Vibrational levels v = 0 to 5 of ¹¹⁵In²⁹Si

The ⁴Σ⁻ state of ¹¹⁵In²⁹Si, not rotating and with electron spin ignored, is modelled in cm⁻¹ on the whole line by

H = −1.049 d²/dx² + V, V = 16530y² − 100y³ + 1200y⁴ + 1000y⁵ + 300y⁶, y = 1 − e⁻ˣ < 1.

Here x = 1.2(r − 2.608) for a bond length r in Å, and the reduced mass 23.141 u gives the kinetic coefficient K = 1.049. V was fitted to CCSD(T)/def2-TZVPP energies from 2.36 to 3.07 Å (rms error 0.2 cm⁻¹ about its unrounded minimum) and made to keep a single well outside that range; the rounded numbers define H.

Enclose the eigenvalues E₀ < … < E₅. Could a single Morse curve have these 6 levels? All claims are about this model, not about experiment.

Bounds, including derived ones and any figure marked "at least", are rounded outwards (lower ones down, upper ones up). Unless stated otherwise, widths and differences come from the printed numbers.

A lower bound on E₅ from a trial function needs one on E₆ first. The Morse curve M = 16700y² − 7 lies under V, since V − M ≈ 7 − 170y² − 100y³ + 1200y⁴ + 1000y⁵ + 300y⁶ is never negative for y ≤ 1 (Sturm's theorem). Its levels, 264.7134(v + ½) − 1.049(v + ½)² − 7, are lower bounds by the min–max principle: E₀ ≥ 125.0, E₁ ≥ 387.7, E₂ ≥ 648.2, E₃ ≥ 906.6, E₄ ≥ 1162.9, E₅ ≥ 1417.1 and E₆ ≥ 1669.3.

As trial functions take φ_v = exp(−(125.39 − v)x − 125.9e⁻ˣ) L_v^(250.78 − 2v)(251.8e⁻ˣ), with L a Laguerre polynomial. They are the eigenfunctions of a Morse curve close to 16627(y − 7.94×10⁻⁵)², and their mean energies ε and variances σ² are rational. Kato's inequalities, ε − σ²/(β − ε) ≤ E_v ≤ ε + σ²/(ε − α) for E_(v−1) ≤ α < ε < β ≤ E_(v+1), pass each level's best bound so far to its neighbour. Going down, the first step is 1420.159598 − 1.6133/(1669.3 − 1420.159598) for E₅. Going up from E₀ ≤ 131.47466, the first step is 392.952146 + 0.28337/261.477486 for E₁.

v | ε | σ² | lower | upper
0 | 131.474657 | 0.1666 | 131.47401 | 131.47466
1 | 392.952146 | 0.28337 | 392.95105 | 392.95323
2 | 652.551844 | 0.45738 | 652.55006 | 652.55361
3 | 910.281406 | 0.56801 | 910.27918 | 910.28362
4 | 1166.148257 | 0.78407 | 1166.14517 | 1166.15133
5 | 1420.159598 | 1.6133 | 1420.15312 | 1420.16595

Lehmann's method uses all functions at once: if (H − λ)(H − 1669.3) is negative on a j-dimensional space, at least j levels lie between λ and 1669.3, and as at most 6 lie below that, E_(6−j) > λ. Take exp(−(120.39 + k)x − 125.9e⁻ˣ) for k = 0, …, N − 1, which span φ₀ to φ₅ at N = 6. With Ritz values from above, the widths, in parts per million of the fundamental (261.5 cm⁻¹), are as follows. The first row is the table above, and the others are taken before rounding. Only the first row's time includes optimizing the exponents.

functions | E₀ | E₁ | E₂ | E₃ | E₄ | E₅ | time
one each | 2.5 | 8.3 | 14 | 17 | 24 | 49 | 700 ms
N = 6 | <0.001 | 0.029 | 0.41 | 1.5 | 4.5 | 23 | 7 ms
N = 10 | <0.001 | <0.001 | <0.001 | <0.001 | <0.001 | 2.0 | 9 ms
N = 14 | <0.001 | <0.001 | <0.001 | <0.001 | <0.001 | <0.001 | 10 ms

For v = 3, ε is provably below E_v (by 8.4×10⁻⁵), so the mean alone would have been a false upper bound. The best of these enclosures for ¹¹⁵In²⁹Si, rounded outwards, are:

v | E_v | E_v − 2E_(v−1) + E_(v−2)
0 | [131.47434, 131.47435] | –
1 | [392.95166, 392.95167] | –
2 | [652.55166, 652.55167] | [−1.87734, −1.87730]
3 | [910.28149, 910.28150] | [−1.87019, −1.87015]
4 | [1166.14795, 1166.14796] | [−1.86339, −1.86335]
5 | [1420.15750, 1420.15751] | [−1.85693, −1.85689]

A Morse spectrum has equal second differences, so these levels are not one. Extrapolating it from the lowest three gives 10E₂ − 15E₁ + 6E₀ for v = 5. That lies in [1420.08759, 1420.08790], and is too low by at least 0.069 cm⁻¹.

Gaps and ratios use the printed bounds unless stated. Intermediate decimals and uncertified values are each rounded from full precision.